Cutting a C₂₄H₁₈ hydrocarbon with four hexagons into fragments: lower bounds in the Hubbard model

The molecule is C₂₄H₁₈, with the SMILES C(=Cc1cc2ccccc2cc1-c1ccccc1)c1ccccc1. Its 24 carbons, numbered in that order, have one π orbital each, and the 27 bonds are 1–2–…–18, 19–20–21–22–23–24, 1–19, 3–12, 5–10, 13–18 and 19–24. The Hamiltonian is H = −t Σ hᵢⱼ + U Σ nᵢ↑nᵢ↓, where hᵢⱼ = Σσ (c†ᵢσ cⱼσ + h.c.) hops along a bond. Here t = 1 and U = 2, so energies are in units of t.

We bound E₀, the lowest energy of this finite lattice model with 24 π electrons, using interacting pieces of at most six atoms.

Bounds are rounded outwards (lower ones down, upper ones up), unless marked “about”. Gaps and percentages come from the printed numbers.

From above, the best determinant found gives −20.964 and a matrix-product state of bond dimension 300 gives E₀ ≤ −22.547, with a hopping energy of −31.3. For a lower bound, put xᵢ = nᵢ − 1 and qᵢ = xᵢ²/2. Since Σxᵢ = 0, the on-site terms equal 2Σqᵢ. If H is cut into pieces, E₀ is at least the sum of their lowest eigenvalues, each taken over all electron numbers N and spins S (Anderson's bound).

Start with the bonds. Each term is shared equally among those of the 27 pieces that contain it. Like pieces share a row.

piece | how many | N, S | energy ≥
−h₁₂ + q₁ + q₂ | 12 | 2, 0 | −1.5616
−h₁,₁₉ + q₁ + (2/3)q₁₉ | 12 | 2, 0 | −1.6263
−h₃,₁₂ + (2/3)(q₃ + q₁₂) | 3 | 2, 0 | −1.6943

So E₀ ≥ −12×1.5616 − 12×1.6263 − 3×1.6943 = −43.3377.

The next table tunes the shares, then adds a free-electron piece that spans the whole graph (its minimum is −Σ|one-electron levels|), and then lets overlapping pieces trade terms Sᵢ·Sⱼ, xᵢxⱼ and longer hops that cancel in the sum. A linking piece is a bond that those rings miss, with its neighbours if that makes at most six.

pieces | how many | atoms in each | equal | tuned | free piece | trades | gap/hopping energy | seconds
bonds | 27 | 2 | −43.34 | −43.32 | −30.00 | −30.00 | 24% | 4.6
stars (an atom and its neighbours) | 24 | 3–4 | −27.53 | −25.52 | −25.42 | −25.31 | 8.8% | 6.4
connected triples | 36 | 3 | −29.60 | −28.05 | −26.26 | −26.17 | 12% | 11
hexagons with linking pieces | 8 | 4–6 | −26.00 | −24.83 | −24.34 | −23.89 | 4.3% | 32
connected sets of four | 54 | 4 | −29.88 | −25.15 | −25.05 | −24.00 | 4.6% | 57
bonds with all their neighbours | 27 | 4–6 | −27.64 | −24.95 | −24.86 | −23.46 | 2.9% | 57

For the bonds with all their neighbours, the three steps remove 53%, 2% and 27% of the equal shares' gap. Without the free piece, the tuned bonds do worse than simply dropping U, which gives about −32.96.

Here is a whole certificate on the hexagons with linking pieces, with the shares from the column “free piece” rounded. One piece is left with no terms. A piece's slack is its mean in the trial state less its bound.

piece | copies | N, S | energy ≥ | slack
−0.5(h₁₂ + h₃₄) − 0.7h₂₃ − 0.4h₃,₁₂ + 0.4q₁ + 1.8q₂ + 2.2q₃ + 0.6q₄ − 0.1q₁₂ | 1 | 5, 1/2 | −1.684 | 0.209
−0.3h₁₂ − 0.8h₁,₁₉ − 0.6(h₁₉,₂₀ + h₁₉,₂₄) + 1.6q₁ + 0.2q₂ + 2.2q₁₉ + 0.1(q₂₀ + q₂₄) | 1 | 5, 1/2 | −1.923 | 0.202
−0.2(h₃₄ + h₁₁,₁₂) − 0.4(h₄₅ + h₁₀,₁₁) − 0.3h₅,₁₀ − 0.1q₃ + 1.4(q₄ + q₁₁) + 1.3(q₅ + q₁₀) | 1 | 6, 0 | −1.037 | 0.363
−0.3h₃,₁₂ − 0.5h₁₁,₁₂ − 0.7h₁₂,₁₃ − 0.4(h₁₃,₁₄ + h₁₃,₁₈) − 0.1q₃ + 0.6q₁₁ + 2.1q₁₂ + 1.9q₁₃ | 1 | tie, 4 to 8 electrons | −1.770 | 0.238
−0.5(h₅₆ + h₉,₁₀) − 0.9(h₆₇ + h₈₉) − h₇₈ + 0.7(q₅ + q₁₀) + 2(q₆ + q₇ + q₈ + q₉) | 1 | 6, 0 | −3.186 | 0.246
−0.4(h₁₃,₁₄ + h₁₃,₁₈) − 0.9(h₁₄,₁₅ + h₁₇,₁₈) − (h₁₅,₁₆ + h₁₆,₁₇) + 0.1q₁₃ + 2(q₁₄ + q₁₅ + q₁₆ + q₁₇ + q₁₈) | 1 | 6, 0 | −4.016 | 0.094
−0.3(h₁₉,₂₀ + h₁₉,₂₄) − (h₂₀,₂₁ + h₂₁,₂₂ + h₂₂,₂₃ + h₂₃,₂₄) − 0.2q₁₉ + 1.9(q₂₀ + q₂₄) + 2(q₂₁ + q₂₂ + q₂₃) | 1 | 6, 0 | −4.140 | 0.113
−0.2(h₁₂ + h₁,₁₉ + h₁₃,₁₄ + h₁₃,₁₈) − 0.3(h₂₃ + h₃₄ + h₃,₁₂ + h₁₁,₁₂ + h₁₂,₁₃) − 0.6(h₄₅ + h₁₀,₁₁) − 0.5(h₅₆ + h₉,₁₀) − 0.7h₅,₁₀ − 0.1(h₆₇ + h₈₉ + h₁₄,₁₅ + h₁₇,₁₈ + h₁₉,₂₀ + h₁₉,₂₄) | 1 | free | −6.675 | 0.418

So E₀ ≥ −1.684 − 1.923 − 1.037 − 1.770 − 3.186 − 4.016 − 4.140 − 6.675 = −24.431. The slacks add up to 1.883, which is this certificate's gap up to rounding, and 22% of that lies in the free piece. The best entry in the table of all the cuts gives −23.46 ≤ E₀ ≤ −22.547.